Bazley's bounds for two particles on a 3-sphere, with Lorentzian repulsion

Two spin-½ fermions on the surface of a 3-sphere in ℝ⁴ have H = −½(∇₁² + ∇₂²) + V, with V = 30/(0.25 + r²) along the chord r, for unit radius. E is the second level of symmetry ¹Fᵉ, whose states are functions of r times (ζ₁z₂ − ζ₂z₁)(ζ₁² − ζ₂²), with ζ = x + iy.

Bounds are rounded outwards (lower ones down, upper ones up). Gaps come from the printed numbers.

Write the state as f(r) times the free state with orbital momenta 1 and 3. On f, H = 9 + K + V, and means ⟨…⟩ have the weight r⁶(4 − r²)^(5/2) on [0, 2]. Here Krᵏ = ¼k(k + 12) rᵏ − k(k + 5) rᵏ⁻², so Kr² = −14 + 7r² and Kr⁴ = −36r² + 16r⁴. ⟨Krᵏ⟩ = 0 gives ⟨r²⟩ = 2, ⟨r⁴⟩ = 9/2, ⟨r⁶⟩ = 11, ⟨r⁸⟩ = 143/5 and ⟨r¹⁰⟩ = 78.

K has eigenfunctions f₀ = 1, f₁ = 1 − (1/2)r² and f₂ = 1 − (8/7)r² + (2/7)r⁴, at 0, 7 and 16, and ⟨f₁²⟩ = ⟨1 − r² + (1/4)r⁴⟩ = 1 − 2 + 9/8 = 1/8 and ⟨f₂²⟩ = ⟨1 − (16/7)r² + (92/49)r⁴ − (32/49)r⁶ + (4/49)r⁸⟩ = 1 − 32/7 + 414/49 − 352/49 + 572/245 = 1/35. If P projects on the first n, Schwarz's inequality gives Bazley's V ≥ P(PV⁻¹P)⁻¹P. K plus this smaller operator is an n × n matrix with all other levels untouched, so its levels are lower bounds. V⁻¹ = (0.25 + r²)/30 needs
⟨f₀|0.25 + r²|f₀⟩ = ⟨1/4 + r²⟩ = 1/4 + 2 = 9/4
⟨f₀|0.25 + r²|f₁⟩ = ⟨1/4 + (7/8)r² − (1/2)r⁴⟩ = 1/4 + 7/4 − 9/4 = −1/4
⟨f₁|0.25 + r²|f₁⟩ = ⟨1/4 + (3/4)r² − (15/16)r⁴ + (1/4)r⁶⟩ = 1/4 + 3/2 − 135/32 + 11/4 = 9/32
⟨f₀|0.25 + r²|f₂⟩ = ⟨1/4 + (5/7)r² − (15/14)r⁴ + (2/7)r⁶⟩ = 1/4 + 10/7 − 135/28 + 22/7 = 0
⟨f₁|0.25 + r²|f₂⟩ = ⟨1/4 + (33/56)r² − (10/7)r⁴ + (23/28)r⁶ − (1/7)r⁸⟩ = 1/4 + 33/28 − 45/7 + 253/28 − 143/35 = −1/20
⟨f₂|0.25 + r²|f₂⟩ = ⟨1/4 + (3/7)r² − (89/49)r⁴ + (12/7)r⁶ − (31/49)r⁸ + (4/49)r¹⁰⟩ = 9/140.
Normalized, V⁻¹ ≈ [[0.07500, −0.02357, 0], [−0.02357, 0.07500, −0.02789], [0, −0.02789, 0.07500]], which is inverted before rounding.
For n = 2, inverting and adding K gives [[14.7945, 4.6495], [4.6495, 21.7945]], with second eigenvalue 18.2945 + √(3.5² + 4.6495²) ≈ 24.114. Merging all its eigenvalues, 12.475 and 24.114, with the untouched 16, 27, … leaves E − 9 ≥ 16.000.
For n = 3, inverting and adding K gives [[15.0593, 5.4921, 2.0422], [5.4921, 24.4757, 6.4983], [2.0422, 6.4983, 31.7497]], with second eigenvalue 22.239 < 27, so E − 9 ≥ 22.238.

Rayleigh–Ritz in the same functions gives upper bounds. Here are the bounds on E − 9, with gaps relative to V's shift of this level, about 15.3.
n | lower | upper | gap
2 | 16.000 | 27.916 | 78%
3 | 22.238 | 22.424 | 1.2%
4 | 22.2782 | 22.2807 | 0.016%
8 | 22.27938104 | 22.27938155 | 3.3×10⁻⁶%
16 | 22.27938141823 | 22.27938141825 | 1.3×10⁻¹⁰%
Altogether 31.27938141823 ≤ E ≤ 31.27938141825.